Effective mass along ∇x from the ground state's density, in a simple cubic lattice with space group P23

In the infinite continuum, H = −∇² + (∇²√ρ)/√ρ has ground state √ρ, where

ρ = 1 − 0.7 C₁ + 0.15 C₂
C₁ = sin x sin y sin z
C₂ = cos(2x + z) + cos(2x − z) + cyclic

For small k along ∇x the lowest band is φ|k|². Bound φ = m/m*, which is also a mean-field condensate's superfluid fraction at this density. “+ cyclic” adds the two images, under x → y → z → x, of all the terms before it in its sum.

Bounds and percentage ranges are rounded outwards (lower limits down, upper ones up). Percentages come from the printed numbers.

For periodic u, the state √ρ exp(iκ(x + u)) has energy κ²J, where J = ⟨ρ|∇(x + u)|²⟩ is a mean over the cell. The best u is exact to order κ², so φ = min J. Subdividing the cell proves 0.09 ≤ ρ ≤ 1.91, so φ ≥ 0.09. By Cauchy–Schwarz, any conserved current also gives a lower bound. A uniform one gives φ ≥ 1/⟨1/ρ⟩ ≥ 0.83, and straight streamlines (Leggett) the mean of each line's harmonic mean, φ ≥ 0.87. At fixed x, ρ averages to 1, so no u(x) improves on φ ≤ 1.

Any u has a residual r = ∇·ρ∇(x + u), and correcting it would lower J by exactly ⟨r (−∇·ρ∇)⁻¹ r⟩. Replacing ρ there by its extremes puts the minimum between J − R/0.09 and J − R/1.91, where R = ⟨r (−∇²)⁻¹ r⟩. These 24 waves are needed, with −∇²f = tf:

wave | t | mean square
f₁ = cos x sin y sin z | 3 | 1/8
f₂ = sin 2x cos z | 5 | 1/4
f₃ = sin x cos 2y | 5 | 1/4
f₄ = sin y sin z | 2 | 1/4
f₅ = sin 2x | 4 | 1/2
f₆ = cos 2x sin y sin z | 6 | 1/8
f₇ = sin 2x cos y cos z | 6 | 1/8
f₈ = cos x sin 2y sin z | 6 | 1/8
f₉ = sin x cos 2y cos z | 6 | 1/8
f₁₀ = cos x sin y sin 2z | 6 | 1/8
f₁₁ = sin x cos y cos 2z | 6 | 1/8
f₁₂ = sin 2x cos 2y | 8 | 1/4
f₁₃ = sin 2x cos 2z | 8 | 1/4
f₁₄ = sin 3y sin z | 10 | 1/4
f₁₅ = sin 2x cos 2y cos 2z | 12 | 1/8
f₁₆ = sin 3x cos 2y cos z | 14 | 1/8
f₁₇ = cos 3x sin y sin 2z | 14 | 1/8
f₁₈ = cos 2x sin 3y sin z | 14 | 1/8
f₁₉ = sin 2x cos y cos 3z | 14 | 1/8
f₂₀ = sin x cos 3y cos 2z | 14 | 1/8
f₂₁ = cos x sin 2y sin 3z | 14 | 1/8
f₂₂ = sin 4x | 16 | 1/2
f₂₃ = sin 4x cos 2z | 20 | 1/4
f₂₄ = sin 2x cos 4y | 20 | 1/4

∇x·∇C₁ = f₁ and ∇x·∇C₂ = −4 f₂ − 2 f₃. So u = 0 has r = −0.7 f₁ − 0.6 f₂ − 0.3 f₃ and R = 0.7²×(1/8)/3 + 0.6²×(1/4)/5 + 0.3²×(1/4)/5 ≈ 0.042917, giving 0.523 ≤ φ ≤ 0.978, which gains nothing from below. Next vary u in f₁, f₂ and f₃.

−∇·(C₁∇f₁) = (1/4) f₅ − (1/2) f₁₂ − (1/2) f₁₃ + (3/4) f₁₅
−∇·(C₂∇f₁) = −f₆ − f₈ + f₁₀ + 2 f₁₄ + 3 f₁₇ + 3 f₁₈ + 3 f₂₁
−∇·(C₁∇f₂) = f₁₀ − 2 f₁₇
−∇·(C₂∇f₂) = 3 f₇ + 3 f₉ + 7 f₁₆ + 7 f₁₉ + 4 f₂₂ + 5 f₂₃
−∇·(C₁∇f₃) = −(1/2) f₄ + f₆ + (3/2) f₁₄ − 2 f₁₈
−∇·(C₂∇f₃) = f₅ − 3 f₉ + 3 f₁₁ + 7 f₁₆ + 7 f₂₀ + 5 f₂₄

With coefficients c₁, c₂ and c₃, J = 1 + 0.175 c₁ + 0.3 c₂ + 0.15 c₃ + 0.375 c₁² + 1.25 c₂² + 1.25 c₃². Near its minimum, u = −0.23 f₁ − 0.12 f₂ − 0.06 f₃ has J ≈ 0.9571 and
r = −0.01 f₁ + 0.021 f₄ − 0.03125 f₅ − 0.0765 f₆ + 0.054 f₇ − 0.0345 f₈ + 0.027 f₉ − 0.0495 f₁₀ + 0.027 f₁₁ + 0.0805 f₁₂ + 0.0805 f₁₃ + 0.006 f₁₄ − 0.12075 f₁₅ + 0.189 f₁₆ + 0.2715 f₁₇ + 0.1875 f₁₈ + 0.126 f₁₉ + 0.063 f₂₀ + 0.1035 f₂₁ + 0.072 f₂₂ + 0.09 f₂₃ + 0.045 f₂₄.
Then R ≈ 0.00288 (its largest parts being 23% from f₁₇, 11% from f₁₆ and 11% from f₁₈), so 0.925 ≤ φ ≤ 0.956. The best u has the symmetry of ∇x·∇ρ, and all such waves up to a cutoff give:

symmetrized waves in u | J ≤ | φ ≥ | φ ≤ | width/(1 − φ) | time
13 with t ≤ 5 | 0.957 | 0.926 | 0.956 | 64% | 1 ms
29 with t ≤ 9 | 0.957 | 0.932 | 0.956 | 52% | 1 ms
74 with t ≤ 17 | 0.9540 | 0.9496 | 0.9538 | 9.0% | 2 ms
170 with t ≤ 29 | 0.95355 | 0.95272 | 0.95351 | 1.7% | 4 ms
384 with t ≤ 51 | 0.95346 | 0.95332 | 0.95345 | 0.28% | 11 ms

So 1.04882 ≤ m*/m ≤ 1.04897. The table's percentages take 1 − φ as 0.04655. Second order in ρ − 1 gives 1 − 0.042917, which is provably too high, by 7.8% to 8.1% of 1 − φ.

Changing the modulation gives:

ρ | second order | certified φ
1 − 0.35 C₁ + 0.075 C₂ | 0.9893 | [0.9890, 0.9891]
1 + 0.15 C₂ | 0.9775 | [0.9764, 0.9765]
1 − 0.7 C₁ | 0.9796 | [0.9786, 0.9787]